Local energies for Rydberg atoms with blockade on a graph of seven sites and 14 bonds

The bonds ⟨ij⟩ are 1–2, 1–3, 1–4, 2–5, 2–6, 3–4, 3–5, 3–6, 4–5, 4–6, 4–7, 5–6, 5–7, 6–7. Each atom is 0 or 1 (excited, at energy δ), and bonded atoms are never both excited. Each allowed flip has amplitude −g. Enclose the lowest eigenvalue E₀ for
  (a) g = 2 on site 7, 3 on sites 1, 3, 4 and 1 elsewhere; δ = 2 on site 4, 0 on sites 1, 2, 3 and 4 elsewhere
  (b) g = 1; δ = −3

Bounds are rounded outwards (lower ones down, upper ones up). Percentages come from the rounded numbers as printed.

(a) No off-diagonal element is positive, so by Perron–Frobenius some ground state is nonnegative and has every symmetry. Up to the site permutation (5 6), the amplitudes (with their weights) are ψ₁ on 0000000 (1), ψ₂ on 1000000 (1), ψ₃ on 0100000 (1), ψ₄ on 0010000 (1), ψ₅ on 0001000 (1), ψ₆ on 0000100 (2), ψ₇ on 0000001 (1), ψ₈ on 1000100 (2), ψ₉ on 1000001 (1), ψ₁₀ on 0110000 (1), ψ₁₁ on 0101000 (1), ψ₁₂ on 0100001 (1), ψ₁₃ on 0010001 (1), ψ₁₄ on 0110001 (1). The weight w counts the configurations that share an amplitude. H is symmetric for the squared norm Σ wψ², and ⟨H⟩ = Σ wψ(Hψ)/Σ wψ². On the amplitudes, H acts as
  (Hψ)₁ = −3ψ₂ − ψ₃ − 3ψ₄ − 3ψ₅ − 2ψ₆ − 2ψ₇
  (Hψ)₂ = −3ψ₁ − 2ψ₈ − 2ψ₉
  (Hψ)₃ = −ψ₁ − 3ψ₁₀ − 3ψ₁₁ − 2ψ₁₂
  (Hψ)₄ = −3ψ₁ − ψ₁₀ − 2ψ₁₃
  (Hψ)₅ = −3ψ₁ + 2ψ₅ − ψ₁₁
  (Hψ)₆ = −ψ₁ + 4ψ₆ − 3ψ₈
  (Hψ)₇ = −2ψ₁ + 4ψ₇ − 3ψ₉ − ψ₁₂ − 3ψ₁₃
  (Hψ)₈ = −ψ₂ − 3ψ₆ + 4ψ₈
  (Hψ)₉ = −2ψ₂ − 3ψ₇ + 4ψ₉
  (Hψ)₁₀ = −3ψ₃ − ψ₄ − 2ψ₁₄
  (Hψ)₁₁ = −3ψ₃ − ψ₅ + 2ψ₁₁
  (Hψ)₁₂ = −2ψ₃ − ψ₇ + 4ψ₁₂ − 3ψ₁₄
  (Hψ)₁₃ = −2ψ₄ − 3ψ₇ + 4ψ₁₃ − ψ₁₄
  (Hψ)₁₄ = −2ψ₁₀ − 3ψ₁₂ − ψ₁₃ + 4ψ₁₄
The row sums are −14, −7, −9, −6, −2, 0, −5, 0, −1, −6, −2, −2, −2, −2, so E₀ ≥ −14 (Gershgorin).

For any positive ψ, the lowest level is a weighted average of the entry-by-entry ratios Hψ/ψ, as the overlap of ψ with that nonnegative ground state shows. So the least ratio is a lower bound (Barta), while ⟨H⟩ is an upper bound. ψ = (5, 3, 4, 3, 2, 1, 3, 1, 2, 3, 2, 2, 2, 2) gives Hψ = (−36, −21, −24, −22, −13, −4, −12, −2, −7, −19, −10, −9, −9, −6), with ratios of about −7.2, −7, −6, −7.33, −6.5, −4, −4, −2, −3.5, −6.33, −5, −4.5, −4.5, −3. The least gives E₀ ≥ −22/3 ≥ −7.3334, and ⟨H⟩ = (−180 − 63 − 96 − 66 − 26 − 8 − 36 − 4 − 14 − 57 − 20 − 18 − 18 − 12)/(25 + 9 + 16 + 9 + 4 + 2 + 9 + 2 + 4 + 9 + 4 + 4 + 4 + 4) = −206/35 ≤ −5.8857.

ψ = (14, 8, 8, 9, 6, 2, 5, 2, 3, 6, 4, 3, 4, 3) gives Hψ = (−91, −52, −50, −56, −34, −12, −32, −6, −19, −39, −22, −18, −20, −13), with ratios of about −6.5, −6.5, −6.25, −6.22, −5.67, −6, −6.4, −3, −6.33, −6.5, −5.5, −6, −5, −4.33. The least gives E₀ ≥ −13/2 = −6.5, and ⟨H⟩ = (−1274 − 416 − 400 − 504 − 204 − 48 − 160 − 24 − 57 − 234 − 88 − 54 − 80 − 39)/(196 + 64 + 64 + 81 + 36 + 8 + 25 + 8 + 9 + 36 + 16 + 9 + 16 + 9) = −3582/577 ≤ −6.2079.

Hence −6.5 ≤ E₀ ≤ −6.2079, a gap of 4.7% of the trial energy's depth below the best unsymmetrized configuration (at 0). Numerically (uncertified) E₀ ≈ −6.2443, so the lower bound has 88% of the slack.

(b) Now
  (Hψ)₁ = −ψ₂ − ψ₃ − ψ₄ − ψ₅ − 2ψ₆ − ψ₇
  (Hψ)₂ = −ψ₁ − 3ψ₂ − 2ψ₈ − ψ₉
  (Hψ)₃ = −ψ₁ − 3ψ₃ − ψ₁₀ − ψ₁₁ − ψ₁₂
  (Hψ)₄ = −ψ₁ − 3ψ₄ − ψ₁₀ − ψ₁₃
  (Hψ)₅ = −ψ₁ − 3ψ₅ − ψ₁₁
  (Hψ)₆ = −ψ₁ − 3ψ₆ − ψ₈
  (Hψ)₇ = −ψ₁ − 3ψ₇ − ψ₉ − ψ₁₂ − ψ₁₃
  (Hψ)₈ = −ψ₂ − ψ₆ − 6ψ₈
  (Hψ)₉ = −ψ₂ − ψ₇ − 6ψ₉
  (Hψ)₁₀ = −ψ₃ − ψ₄ − 6ψ₁₀ − ψ₁₄
  (Hψ)₁₁ = −ψ₃ − ψ₅ − 6ψ₁₁
  (Hψ)₁₂ = −ψ₃ − ψ₇ − 6ψ₁₂ − ψ₁₄
  (Hψ)₁₃ = −ψ₄ − ψ₇ − 6ψ₁₃ − ψ₁₄
  (Hψ)₁₄ = −ψ₁₀ − ψ₁₂ − ψ₁₃ − 9ψ₁₄
The row sums are −7, −7, −7, −6, −5, −5, −7, −8, −8, −9, −8, −9, −9, −12, so E₀ ≥ −12.

ψ = (1, 1, 1, 1, 1, 1, 1, 1, 1, 2, 1, 2, 2, 6) gives Hψ = (−7, −7, −9, −8, −5, −5, −9, −8, −8, −20, −8, −20, −20, −60), with ratios −7, −7, −9, −8, −5, −5, −9, −8, −8, −10, −8, −10, −10, −10. The least gives E₀ ≥ −10, and ⟨H⟩ = (−7 − 7 − 9 − 8 − 5 − 10 − 9 − 16 − 8 − 40 − 8 − 40 − 40 − 360)/(1 + 1 + 1 + 1 + 1 + 2 + 1 + 2 + 1 + 4 + 1 + 4 + 4 + 36) = −9.45.

ψ = (3, 2, 8, 8, 1, 1, 8, 1, 3, 24, 3, 24, 24, 78) gives Hψ = (−29, −14, −78, −75, −9, −7, −78, −9, −28, −238, −27, −238, −238, −774), with ratios of about −9.67, −7, −9.75, −9.375, −9, −7, −9.75, −9, −9.33, −9.92, −9, −9.92, −9.92, −9.92. The least gives E₀ ≥ −129/13 ≥ −9.9231, and ⟨H⟩ = (−87 − 28 − 624 − 600 − 9 − 14 − 624 − 18 − 84 − 5712 − 81 − 5712 − 5712 − 60372)/(9 + 4 + 64 + 64 + 1 + 2 + 64 + 2 + 9 + 576 + 9 + 576 + 576 + 6084) ≤ −9.9100.

Hence −9.9231 ≤ E₀ ≤ −9.9100, a gap of 1.4% of the trial energy's depth below the best unsymmetrized configuration (at −9). Numerically E₀ ≈ −9.9127, so the lower bound has 79% of the slack.